Quantum free energy of a crystal with the body-centred cubic structure at T = 1/8

An infinite crystal has lattice vectors (−1, 1, 1), (1, −1, 1) and (1, 1, −1), with A of mass 1 at (0, 0, 0). Each pair along a unit vector n has energy ½κ(n·(u − u′))² in its displacements, with κ = 1 at distance √3 and κ = 1 at distance 2. With ħ and Boltzmann's constant 1, bound W, the excess of the quantum over the classical free energy per mode.

Bounds are rounded outwards (lower ones down, upper ones up), and the gaps between them come from the printed numbers.

W is the mean of g = T ln(sinh y/y), y = 4√x, over the eigenvalues x = ω² of D, the matrix of force constants. As a sum of T ln(1 + x/ν²) over Matsubara frequencies ν, g(x) has derivatives of alternating sign. Since (a − b)² ≤ 2a² + 2b² for each spring, x is at most twice the highest ω² of one atom with the rest clamped, so x ≤ 28/3.

Each site has 14 springs of 1, so its own block of D has eigenvalues 14/3, 14/3, 14/3 and it adds to tr D² 3×(14/3)² + 14×1 = 238/3.

For k = 0, 1, …, the moments mₖ = ⟨xᵏ⟩ begin 1, 14/3, 238/9, 4580/27, 10622/9, 2104084/243, 47965748/729, 373385768/729. The means of (28/3 − x)xᵏ begin 14/3, 154/9, 2084/27, 32642/81, 572660/243, 10948604/729.

A Gauss, Radau or Lobatto rule replaces the spectrum by a few weighted nodes with the same moments up to order K, fixing none, one or both ends of x's range as nodes. The others are the roots of a polynomial that is orthogonal under the weight which vanishes at those ends. The rule integrates a Hermite interpolant of g, whose remainder has one sign, so rules with a node at 0 give lower bounds and the others upper bounds.
K = 1: Lobatto gives (1/2) g(0) + (1/2) g(28/3), so W ≥ 0.563.
   Gauss gives g(14/3), so W ≤ 0.724.
K = 2: Radau gives (3/17) g(0) + (14/17) g(17/3), so W ≥ 0.676.
   Radau gives (14/17) g(11/3) + (3/17) g(28/3) ≈ 0.508 + 0.199, so W ≤ 0.707.
K = 3: Lobatto gives (195/2084) g(0) + 0.7866 g(1042/231) + (267/2228) g(28/3) ≈ 0 + 0.55679 + 0.13518, so W ≥ 0.6919.
   Gauss, from the roots of 63x² − 624x + 1246, gives 0.5656 g(2.773) + 0.4344 g(7.131) ≈ 0.2879 + 0.4138, so W ≤ 0.7017.
K = 4: Radau, from the roots of 16821x² − 186249x + 443981, gives 0.04424 g(0) + 0.62928 g(3.4734) + 0.32648 g(7.5990) ≈ 0 + 0.3739 + 0.3237, so W ≥ 0.6976.
   Radau, from the roots of 12285x² − 102039x + 170953, gives 0.4218 g(2.328) + 0.5102 g(5.978) + 0.06802 g(28/3) ≈ 0.1899 + 0.4341 + 0.0767, so W ≤ 0.7007.
K = 5: Lobatto, from the roots of 512859x² − 5040928x + 10660273, gives 0.03093 g(0) + 0.54197 g(3.0797) + 0.38263 g(6.7494) + 0.04447 g(28/3) ≈ 0 + 0.29658 + 0.35191 + 0.05016, so W ≥ 0.6986.
   Gauss, from the roots of 530307x³ − 7436934x² + 29499675x − 30955342, gives 0.2214 g(1.666) + 0.5341 g(4.407) + 0.2445 g(7.951) ≈ 0.0783 + 0.3723 + 0.2495, so W ≤ 0.7001.

Gaps are relative to the last row's midpoint, W ≈ 0.700, and some odd K are skipped.
K | W ≥ | W ≤ | gap/W
6 | 0.69926 | 0.69986 | 0.086%
7 | 0.69946 | 0.69976 | 0.043%
8 | 0.69957 | 0.69971 | 0.020%
10 | 0.699640 | 0.699676 | 0.0051%
12 | 0.699656 | 0.699667 | 0.0016%
These rules and 12 exact moments took 0.2 s. The Wigner–Kirkwood series begins 14/9 − 1904/405 + 468992/15309 − 10876928/42525 ≈ −228.3, with growing terms. Over a range of T, K = 8 gives:
T | W ≥ | W ≤
1/2 | 0.335428 | 0.335429
1/4 | 0.524714 | 0.524721
1/8 | 0.69957 | 0.69971
1/16 | 0.82975 | 0.83027
1/32 | 0.91628 | 0.91721

The derivatives of √x alternate too, so the K = 12 rules put the zero-point energy per mode at 1.04681 ≤ ⟨ω⟩/2 ≤ 1.04728.